Ground-state bootstrap of a soft mode with two components

On the whole of ℝ², with ħ = 1, H = ½(p_x² + p_y²) + V and
  V = −2(x² + y²) − 0.1(x² + y²)² + 0.25(x² + y²)³.
Bound the ground energy E₀ on both sides.

Bounds, including derived ones, are rounded outwards (lower ones down, upper ones up). Widths, growth factors and percentages come from the printed numbers, and keep two significant digits.

Expanded, V = 0.25x⁶ + 0.75x⁴y² + 0.75x²y⁴ + 0.25y⁶ − 0.1x⁴ − 0.2x²y² − 0.1y⁴ − 2x² − 2y². The ground state is invariant under y → −y, x → −x and (x, y) → (y, x). The partial derivatives of V are
  V_x = 1.5x⁵ + 3x³y² + 1.5xy⁴ − 0.4x³ − 0.4xy² − 4x
  V_y = 1.5x⁴y + 3x²y³ + 1.5y⁵ − 0.4x²y − 0.4y³ − 4y
Stationarity, ⟨[H, O]⟩ = 0, gives
  O = xp_x: ⟨p_x²⟩ = 1.5⟨x⁶⟩ + 3⟨x⁴y²⟩ + 1.5⟨x²y⁴⟩ − 0.4⟨x⁴⟩ − 0.4⟨x²y²⟩ − 4⟨x²⟩
So E₀ = ⟨ε⟩, with ε = x⁶ + 3x⁴y² + 3x²y⁴ + y⁶ − 0.3x⁴ − 0.6x²y² − 0.3y⁴ − 4x² − 4y².

Every state has ⟨O†O⟩ ≥ 0, and the ground state also has ⟨O†[H, O]⟩ ≥ 0, as O cannot lower its energy. For O = ∂_x + W, with a polynomial W, these are ⟨P⟩ ≥ 0 and ⟨N⟩ ≥ 0, where
  P = xV_x + W² − W_x, N = ½V_xx − 2WV_x + 0.5|∇W|², and likewise in the other variables.

From below:
  O = ∂_x − 0.5x + 0.7x³ + 0.7xy²: P₁ = 1.99x⁶ + 3.98x⁴y² + 1.99x²y⁴ − 1.1x⁴ − 1.1x²y² − 5.85x² − 0.7y² + 0.5
  O = ∂_y − 0.5y + 0.7x²y + 0.7y³: P₂ = 1.99x⁴y² + 3.98x²y⁴ + 1.99y⁶ − 1.1x²y² − 1.1y⁴ − 0.7x² − 5.85y² + 0.5
  ε − 0.5P₁ − 0.5P₂ = 0.005x⁶ + 0.015x⁴y² + 0.015x²y⁴ + 0.005y⁶ + 0.25x⁴ + 0.5x²y² + 0.25y⁴ − 0.725x² − 0.725y² − 0.5
This equals −1.02 + Σ vᵀGv, where the positive pivots of G's Gaussian elimination show that it is a sum of squares:
  v = (y², x², 1), G = [0.2612, 0.263, −0.36595; 0.263, 0.2654, −0.369; −0.36595, −0.369, 0.52], pivots ≈ 0.26, 5.9×10⁻⁴, 0.0068
  v = (xy², x³, x), G = [0.015, 0.0075, −0.013; 0.0075, 0.005, −0.0077; −0.013, −0.0077, 0.013], pivots ≈ 0.015, 0.0013, 5.8×10⁻⁴
  v = (y³, y), G = [0.005, −0.0056; −0.0056, 0.0069], pivots ≈ 0.0050, 6.3×10⁻⁴
Hence E₀ ≥ −1.02.

From above:
  O = ∂_x + 2.1x: N₃ = −6.3x⁶ − 12.6x⁴y² − 6.3x²y⁴ + 5.43x⁴ + 6.18x²y² + 0.75y⁴ + 16.2x² − 0.2y² + 0.205
  O = ∂_y + 2.1y: N₄ = −6.3x⁴y² − 12.6x²y⁴ − 6.3y⁶ + 0.75x⁴ + 6.18x²y² + 5.43y⁴ − 0.2x² + 16.2y² + 0.205
  −ε − 0.2N₃ − 0.2N₄ = 0.26x⁶ + 0.78x⁴y² + 0.78x²y⁴ + 0.26y⁶ − 0.936x⁴ − 1.872x²y² − 0.936y⁴ + 0.8x² + 0.8y² − 0.082
This equals −0.2 + Σ vᵀGv:
  v = (y², x², 1), G = [0.028, 0.026, −0.049; 0.026, 0.028, −0.049; −0.049, −0.049, 0.118], pivots ≈ 0.028, 0.0039, 0.029
  v = (xy², x³, x), G = [0.266, 0.257, −0.481; 0.257, 0.26, −0.482; −0.481, −0.482, 0.898], pivots ≈ 0.27, 0.012, 0.0027
  v = (y³, x²y, y), G = [0.26, 0.257, −0.482; 0.257, 0.266, −0.481; −0.482, −0.481, 0.898], pivots ≈ 0.26, 0.012, 0.0027
Hence E₀ ≤ 0.2.

From below:
  O = ∂_x − 0.7x + 0.8x³ + 0.8xy²: P₅ = 2.14x⁶ + 4.28x⁴y² + 2.14x²y⁴ − 1.52x⁴ − 1.52x²y² − 5.91x² − 0.8y² + 0.7
  O = ∂_x − 0.7x + 0.8x³ + 0.8xy²: N₆ = −2.4x⁸ − 7.2x⁶y² − 7.2x⁴y⁴ − 2.4x²y⁶ + 2.74x⁶ + 5.48x⁴y² + 2.74x²y⁴ + 12.47x⁴ + 13.54x²y² + 1.07y⁴ − 7.88x² − 0.76y² − 1.755
  O = ∂_y − 0.7y + 0.8x²y + 0.8y³: P₇ = 2.14x⁴y² + 4.28x²y⁴ + 2.14y⁶ − 1.52x²y² − 1.52y⁴ − 0.8x² − 5.91y² + 0.7
  O = ∂_y − 0.7y + 0.8x²y + 0.8y³: N₈ = −2.4x⁶y² − 7.2x⁴y⁴ − 7.2x²y⁶ − 2.4y⁸ + 2.74x⁴y² + 5.48x²y⁴ + 2.74y⁶ + 1.07x⁴ + 13.54x²y² + 12.47y⁴ − 0.76x² − 7.88y² − 1.755
  ε − 0.527P₅ − 0.0087N₆ − 0.527P₇ − 0.0087N₈ = 0.02088x⁸ + 0.08352x⁶y² + 0.12528x⁴y⁴ + 0.08352x²y⁶ + 0.02088y⁸ − 0.151618x⁶ − 0.454854x⁴y² − 0.454854x²y⁴ − 0.151618y⁶ + 0.383242x⁴ + 0.766484x²y² + 0.383242y⁴ − 0.388662x² − 0.388662y² − 0.707263
This equals −0.845 + vᵀGv:
  v = (x⁴ + 2x²y² + y⁴, x² + y², 1), G = [0.02088, −0.075809, 0.053; −0.075809, 0.277242, −0.194331; 0.053, −0.194331, 0.137737], pivots ≈ 0.021, 0.0020, 0.0014
Hence E₀ ≥ −0.845.

Give weight 1 to x and y and weight 3 to each momentum. Both conditions, for all O up to a total weight, and stationarity, for products of two such O, form a semidefinite program in the moments. Its least and greatest ⟨H⟩ bound E₀, and its duals are checked exactly. The width between the bounds is relative to the zero-point energy, E₀ − min V ≈ 1.65.

constraints | free moments | lower | upper | width | seconds
⟨V⟩ with position moments only | 5 | −2.4670 | none | — | 0.02
weight 3, without ⟨O†[H, O]⟩ ≥ 0 | 5 | −1.00 | none | — | 0.02
weight 3 (12 operators) | 7 | −1.00 | 0.08 | 0.65 | 0.04
weight 4 (21 operators) | 12 | −0.839 | −0.48 | 0.22 | 0.07
weight 5 (33 operators) | 18 | −0.8191 | −0.69 | 0.078 | 0.1
weight 6 (51 operators) | 24 | −0.815856 | −0.804 | 0.0072 | 0.2
weight 7 (75 operators) | 33 | −0.81581743 | −0.81581714 | 1.8×10⁻⁷ | 0.4

Trial states give E₀ ≤ −0.67 (Hartree product) and E₀ ≤ −0.81581738 (60 oscillator states a variable). The bootstrap's upper bound passes the first at weight 5.

With constraints left out at weight 7, each bound's distance from the opposite end of the best interval, [−0.81581743, −0.81581738], grows by the factor in brackets:

restriction | lower | upper
momenta appear in no product | −0.8234 (×1.5×10⁵) | −0.18 (×2.2×10⁶)
no product of two momenta | −0.8158210 (×72) | −0.70 (×4.0×10⁵)
⟨O†O⟩ only without momenta | −0.81594 (×2500) | −0.8136 (×7600)
⟨O†[H, O]⟩ ≥ 0 only to weight 6, stationarity kept | −0.81581789 (×10) | −0.8158078 (×33)
⟨O†O⟩ only to weight 6 | −0.8158227 (×110) | −0.81552 (×1000)

The same constraints bound other means. The further columns are uncertified.

mean of | certified at weight 7 | a loose optimum at weight 3, without ⟨O†[H, O]⟩ ≥ 0 | Hartree product state
x² | [0.62218, 0.62219] | 0.7769 | 0.56
x²y² | [0.27727, 0.27728] | 0.30 | 0.31
x⁴ | [0.83183, 0.83184] | 0.9056 | 0.66
p_x² | [0.68795, 0.68796] | 0.87 | 0.65

The loose optimum has ⟨x⁴⟩/⟨x²⟩² = 1.50, while the true ratio is in [2.148, 2.149]. The covariance of x² and y² is in [−0.10986, −0.10982], so they are anticorrelated. A Gaussian with variances 0.41 and 0.41 gives E₀ ≤ −0.337, above the best upper bound by 29% of the zero-point energy.